A decomino in the magnetic field B = 2

· · · ■ ·
· ■ ■ ■ ■
· ■ ■ · ·
■ ■ ■ · ·

These unit squares have the origin at the picture's lower left corner. Bound the lowest eigenvalue λ₁ of the continuum (−i∇ − A)², with curl A = B and hard walls.

Bounds, including that on |A|, are rounded outwards (lower ones down, upper ones up). Percentages come from the printed bounds.

The flux is 2×10/2π = 3.18 quanta. Take A = B(0.1x − 0.5y + 0.6, 0.5x − 0.1y − 1.1).

hull corner | A/B | squared
(0, 0) | (0.6, −1.1) | 1.57
(3, 0) | (0.9, 0.4) | 0.97
(5, 2) | (0.1, 1.2) | 1.45
(5, 3) | (−0.4, 1.1) | 1.37
(4, 4) | (−1, 0.5) | 1.25
(3, 4) | (−1.1, 0) | 1.21
(1, 3) | (−0.8, −0.9) | 1.45
(0, 1) | (0.1, −1.2) | 1.45

So |A| ≤ 1.26B, and by the triangle inequality no √λₙ moves faster than 1.26 per unit of B. If the bound so carried for level n exceeds Ritz value n − 1, Lehmann–Goerisch restores tight lower bounds below n. Each step thus spends at least one level. At B = 0, where Lehmann–Goerisch starts the chain from Liu's bound on a higher level, 3.4034 ≤ λ₁ ≤ 3.4037. Each row carries one bound to the next field, checks it against the Ritz value below it, and encloses λ₁ there.

at the old B | new B | carried bound | Ritz | λ₁
λ₂₇ ≥ 44.47 | 0.04 | (√44.47 − 0.0504)² ≥ 43.80 | λ₂₆ ≤ 42.66 | 3.403 to 3.404
λ₂₄ ≥ 41.48 | 0.06 | (√41.48 − 0.0252)² ≥ 41.15 | λ₂₃ ≤ 39.92 | 3.403 to 3.404
λ₂₂ ≥ 38.81 | 0.08 | (√38.81 − 0.0252)² ≥ 38.49 | λ₂₁ ≤ 37.88 | 3.404 to 3.405
λ₂₁ ≥ 37.46 | 0.12 | (√37.46 − 0.0504)² ≥ 36.84 | λ₂₀ ≤ 35.89 | 3.404 to 3.405
λ₂₀ ≥ 35.60 | 0.18 | (√35.60 − 0.0756)² ≥ 34.70 | λ₁₉ ≤ 34.17 | 3.406 to 3.407
λ₁₉ ≥ 33.94 | 0.38 | (√33.94 − 0.252)² ≥ 31.06 | λ₁₈ ≤ 30.80 | 3.416 to 3.418
λ₁₆ ≥ 29.11 | 0.48 | (√29.11 − 0.126)² ≥ 27.76 | λ₁₅ ≤ 27.53 | 3.424 to 3.425
λ₁₅ ≥ 27.26 | 0.6 | (√27.26 − 0.1512)² ≥ 25.70 | λ₁₄ ≤ 25.37 | 3.436 to 3.437
λ₁₄ ≥ 25.22 | 0.68 | (√25.22 − 0.1008)² ≥ 24.21 | λ₁₃ ≤ 23.82 | 3.446 to 3.447
λ₁₃ ≥ 23.69 | 0.78 | (√23.69 − 0.126)² ≥ 22.47 | λ₁₂ ≤ 22.14 | 3.459 to 3.460
λ₁₂ ≥ 22.03 | 0.86 | (√22.03 − 0.1008)² ≥ 21.09 | λ₁₁ ≤ 20.78 | 3.471 to 3.472
λ₁₁ ≥ 20.74 | 1.04 | (√20.74 − 0.2268)² ≥ 18.72 | λ₁₀ ≤ 18.60 | 3.503 to 3.504
λ₁₀ ≥ 18.53 | 1.14 | (√18.53 − 0.126)² ≥ 17.46 | λ₉ ≤ 17.35 | 3.523 to 3.524
λ₉ ≥ 17.28 | 1.32 | (√17.28 − 0.2268)² ≥ 15.44 | λ₈ ≤ 15.36 | 3.563 to 3.564
λ₈ ≥ 15.28 | 1.38 | (√15.28 − 0.0756)² ≥ 14.69 | λ₇ ≤ 14.47 | 3.578 to 3.579
λ₇ ≥ 14.41 | 1.48 | (√14.41 − 0.126)² ≥ 13.46 | λ₆ ≤ 13.33 | 3.604 to 3.605
λ₆ ≥ 13.27 | 1.7 | (√13.27 − 0.2772)² ≥ 11.32 | λ₅ ≤ 11.08 | 3.667 to 3.668
λ₅ ≥ 11.04 | 1.8 | (√11.04 − 0.126)² ≥ 10.21 | λ₄ ≤ 10.13 | 3.699 to 3.700
λ₄ ≥ 10.02 | 2 | (√10.02 − 0.252)² ≥ 8.488 | λ₃ ≤ 8.239 | 3.76748 to 3.76781

After 19 steps with 1616 quintic functions (11 s), 3.76748 ≤ λ₁ ≤ 3.76781, a width of 0.091% of the magnetic shift, which is about 3.76781 − 3.4034 = 0.36441. Also 6.154 ≤ λ₂ ≤ 6.157 and 8.178 ≤ λ₃ ≤ 8.239. The Landau bound λ₁ ≥ B reaches 53% of λ₁, and the diamagnetic bound, which is the field-free 3.4034, reaches 90%. Uncertified, the field-free state has the position covariance C ≈ [0.153, 0.033; 0.033, 0.321], so its shift B² det C/tr C ≈ 0.405 in the best linear gauge is 1.11 times the true one.